Closed-walk bounds for the Kitaev model on a modulated square-octagon lattice, K = (3, 1, 2)

Spins 1/2, with their three Pauli matrices Γ, sit on an infinite square-octagon lattice with a periodic pattern of couplings. Its 2D cell has eight sites (A1 to A4, B1 to B4), and B2(0,1) is B2 shifted by (0,1) cells. Each cell's twelve bonds form three symmetry classes:
class 1, K₁ = 3: A1–A2, A1–A4, A2–A3, A3–A4 (making squares)
class 2, K₂ = 1: B1–B2, B1–B3, B2–B4, B3–B4 (making squares)
class 3, K₃ = 2: A1–B1, A2–B2(0,1), A3–B4(1,1), A4–B3(1,0) (making dimers)
A site uses a different Γ for each of its bonds in H = Σ K ΓᵢΓⱼ. Bound the ground-state energy per site, e, without assuming a flux sector.

Bounds are rounded outwards (lower ones down, upper ones up), and any percentage after “over” down. Gaps come from the printed bounds.

Kitaev's mapping turns H into free Majorana fermions with conserved bond signs uᵢⱼ = −uⱼᵢ = ±1. For the best signs, e = −⟨|ε|⟩/2, averaged over the eigenvalues ε of Mᵢⱼ = iKuᵢⱼ. Row sums show |ε| ≤ 8. The moments μₙ = ⟨εⁿ⟩ count closed walks, and odd loops cancel against their reverses. Let w₁, w₂, w₃ be the mean product of iu around these loops, from −1 (π flux) to 1:
w₁: A1–A2–A3–A4, one square a cell
w₂: B1–B2–B4–B3, one square a cell
w₃: A1–A2–B2(0,1)–B4(0,1)–A3(−1,0)–A4(−1,0)–B3–B1, two octagons a cell
With ΣK² = 22 at A1 and 6 at B1,
  μ₂ = 14
  μ₄ = 422 + 81w₁ + w₂
  μ₆ = 15140 + 6318w₁ + 30w₂
  μ₈ = 585544 + 354780w₁ + 1116w₂ + 576w₃

Cauchy–Schwarz gives e ≥ −√μ₂/2 ≥ −1.8709. An even polynomial that touches t = |ε| from above at 2 and 11/2 uses more:
  130196 + 46533t² − 1272t⁴ + 16t⁶ − 148500t = (t − 2)²(2t − 11)²(269 + 60t + 4t²) ≥ 0.
Averaging gives 148500⟨|ε|⟩ ≤ 487114 − 1944w₁ − 792w₂, which is at most 489850, at w₁ = −1 and w₂ = −1. So e ≥ −9797/5940 > −1.6494.

For a trial sector, take u = 1 along each bond as listed, but −1 on B1–B2, repeated in every cell. Then w₁ = −1, w₂ = −1 and w₃ = −1, and this sector has μ₄ = 340 and μ₆ = 8792. Hölder's inequality gives e ≤ −√(μ₂³/μ₄)/2 ≤ −1.4204, and polynomials under |ε| of degree 8, 12, 16, 20 and 60 give −1.5785, −1.6004, −1.6102, −1.6133 and −1.6175. An uncertified band sum is −1.6176.

Any even polynomial above |ε| on [0, 8] bounds e from below once every loop is given its worst flux. A linear program picks one of each degree, and Sturm's theorem checks it. The last two columns describe the uncertified optimum, and like the gap they use the loop relations.
degree | loop types | e ≥ | with loop relations | relative gap to −1.6175 | touches at t | w₁, w₂, w₃
2 | 0 | −1.8709 | −1.8709 | 16% | 3.7 | –
4 | 2 | −1.7944 | −1.7944 | 11% | 3.3, 8.0 | −1, −1
6 | 2 | −1.6464 | −1.6464 | 1.8% | 1.9, 5.5 | −0.66, −1
8 | 3 | −1.6289 | −1.6289 | 0.70% | 1.5, 5.2, 8.0 | −0.84, −1, −1
10 | 6 | −1.6252 | −1.6252 | 0.48% | 1.4, 5.0, 5.5 | −0.99, −1, −1
12 | 9 | −1.6244 | −1.6244 | 0.43% | 1.4, 4.6, 5.2, 8.0 | −0.99, −1, −1
14 | 17 | −1.6228 | −1.6217 | 0.26% | 1.3, 2.4, 5.1, 6.3 | −1.00, −1, −1.00
16 | 38 | −1.6222 | −1.6209 | 0.21% | 1.2, 2.2, 5.1, 6.2, 8.0 | −0.99, −1, −0.99
18 | 79 | −1.6221 | −1.6189 | 0.087% | 1.0, 1.7, 5.0, 5.2, 6.5 | −1, −1, −1
20 | 175 | −1.6216 | −1.6188 | 0.080% | 1.0, 1.7, 5.0, 5.2, 6.3 | −1, −1, −1
The 11458 loop relations at degree 20 are among the linear inequalities that follow when two loops' signs fix that of a third.

The best lower bound is the table's entry for degree 20 with loop relations, from a separate polynomial that isn't printed. So −1.6188 ≤ e ≤ −1.6175. At degree 20 with the loop relations, w₁ ≥ −0.95 would force e ≥ −1.6169, so over 97% of those squares have π flux; and w₂ ≥ −0.89 would force e ≥ −1.6173, so over 94% of those squares have π flux; and w₃ ≥ −0.85 would force e ≥ −1.6173, so over 92% of those octagons have π flux.